Ground-state bootstrap of two coupled Kerr oscillators with two-photon driving

Bosonic modes a and b have, with no cut-off on the number of quanta,
  H = a†²a² − a†a − 0.25(a†² + a²) + b†²b² − b†b − 0.25(b†² + b²) − (a†b†a + a†ab).
Bound its lowest eigenvalue E₀ on both sides.

Bounds, including derived ones, are rounded outwards (lower ones down, upper ones up). Widths and growth factors come from the printed numbers, and keep two significant digits.

Means are taken in a ground state, averaged over a → −a and complex conjugation, so they are real. The equations of motion are
  [a, H] = 2a†a² − b†a − ab − 0.5a† − a
  [b, H] = 2b†b² − a†a − 0.5b† − b
Stationarity, ⟨[O, H]⟩ = 0, gives
  O = b: 2⟨b†b²⟩ − ⟨a†a⟩ − 1.5⟨b⟩ = 0
  O = a²: 4⟨a†a³⟩ − 2⟨a²b⟩ − 2⟨b†a²⟩ − ⟨a†a⟩ − 0.5 = 0
  O = b²: 4⟨b†b³⟩ − 2⟨a†ab⟩ − ⟨b†b⟩ − 0.5 = 0
  O = a†ab: 2⟨a†b†ab²⟩ − ⟨a†²a²⟩ + 0.5⟨a²b⟩ − 0.5⟨b†a²⟩ − 1.5⟨a†ab⟩ − ⟨a†a⟩ = 0
No operator lowers the ground energy, so ⟨O†[H, O]⟩ ≥ 0:
  O = a: −2⟨a†²a²⟩ + 2⟨a†ab⟩ + 0.5⟨a²⟩ + ⟨a†a⟩ ≥ 0
  O = a†: 2⟨a†²a²⟩ − 2⟨a†ab⟩ − 0.5⟨a²⟩ + 3⟨a†a⟩ − 2⟨b⟩ − 1 ≥ 0
  O = b: −2⟨b†²b²⟩ + ⟨a†ab⟩ + 0.5⟨b²⟩ + ⟨b†b⟩ ≥ 0
  O = b†: 2⟨b†²b²⟩ − ⟨a†ab⟩ − 0.5⟨b²⟩ + 3⟨b†b⟩ − 1 ≥ 0
  O = a†a: ⟨a²⟩ ≥ 0
  O = a†b: 2⟨a†²b†a²b⟩ − 2⟨a†b†²ab²⟩ + ⟨a†²a²b⟩ − 2⟨a†b†ab²⟩ − 0.5⟨b†a²b⟩ + 0.5⟨a†ab²⟩ + 4⟨a†b†ab⟩ − 2⟨b†²b²⟩ + 2⟨a†ab⟩ − 2⟨b†b²⟩ + 0.5⟨b²⟩ ≥ 0

For a short certificate, H equals −6.5 + v†Gv, where the positive pivots of G's Gaussian elimination show that it is a sum of squares:
  v = (a², b†b, a†a, b, b†, 1), G = [0.123, 0, 0, 0, 0, −0.25; 0, 1, 0, 0.706, −0.706, −1.96; 0, 0, 0.877, −0.763, −0.237, −0.9385; 0, 0.706, −0.763, 1.335, −0.25, −0.842; 0, −0.706, −0.237, −0.25, 0.585, 1.548; −0.25, −1.96, −0.9385, −0.842, 1.548, 5.915], pivots ≈ 0.12, 1.0, 0.88, 0.17, 0.012, 0.084
So E₀ ≥ −6.5.

By themselves, squares O†O with O above degree 2 add nothing, since their leading terms can't cancel. They count in the rows that impose both ⟨O†O⟩ ≥ 0 and ⟨O†[H, O]⟩ ≥ 0. The table has the least and greatest ⟨H⟩ that the constraints allow, for all O up to a degree, from exactly checked semidefinite duals. The width between them is relative to 1.71, the best upper bound's gain over the best coherent state, whose energy is about −3.902.

constraints | free moments | lower | upper | width | seconds
squares only | 21 | −5.84 | none | — | 0.04
both, degree 2 | 30 | −5.76 | −0.42 | 3.1 | 0.09
both, degree 3 | 67 | −5.699 | −2.28 | 2.0 | 0.5
both, degree 4 | 124 | −5.612655 | −5.45 | 0.095 | 6
both, degree 5 | 205 | −5.61262106 | −5.61262104 | 1.2×10⁻⁸ | 62

A trial state with 30 oscillator states a mode gives E₀ ≤ −5.61262105. With constraints left out at degree 4, each bound's distance from the opposite end of the best interval, [−5.61262106, −5.61262105], grows by the factor in brackets:

restriction | lower | upper
O above degree 2 only annihilates | −5.73 (×3500) | −1.07 (×28)
O above degree 2 has at most one creation operator | −5.661 (×1400) | −2.90 (×17)
no O above degree 2 mixes modes | −5.643 (×890) | −2.20 (×21)
⟨O†[H, O]⟩ ≥ 0 only to degree 3, stationarity kept | −5.61360 (×29) | −5.03 (×3.6)
⟨O†O⟩ only to degree 3 | −5.678 (×1900) | −3.97 (×10)

With ⟨H⟩ at most the trial state's energy, the constraints bound other means, beside uncertified values.

mean of | certified at degree 4 | an optimum with squares only
a†a | [2.1863, 2.1876] | 2.45
b†b | [1.81846, 1.81881] | 1.90
a†²a² | [2.9754, 2.9801] | 3.88
a†² + a² | [2.2808, 2.2822] | 2.75
a†b†ab | [4.0441, 4.0473] | 4.73

The best coherent state, rounded to a = 1.4 and b = 1.2, gives E₀ ≤ −3.888. On the Fock states |2, 0⟩, |2, 1⟩, |2, 2⟩, |2, 3⟩, |4, 2⟩,
  H = [0, −2, −0.25√2, 0, 0; −2, −1, −2√2, −0.25√6, 0; −0.25√2, −2√2, 0, −2√3, −0.5√3; 0, −0.25√6, −2√3, 3, 0; 0, 0, −0.5√3, 0, 8],
and the vector (0.47, 1, 0.96, 0.49, 0.06) gives E₀ ≤ −4.96. The ratio ⟨a†²a²⟩/⟨a†a⟩² is in [0.6217, 0.6235], so the number distribution is narrower than Poisson's. The covariance of a†a and b†b is positive, in [0.0652, 0.0717].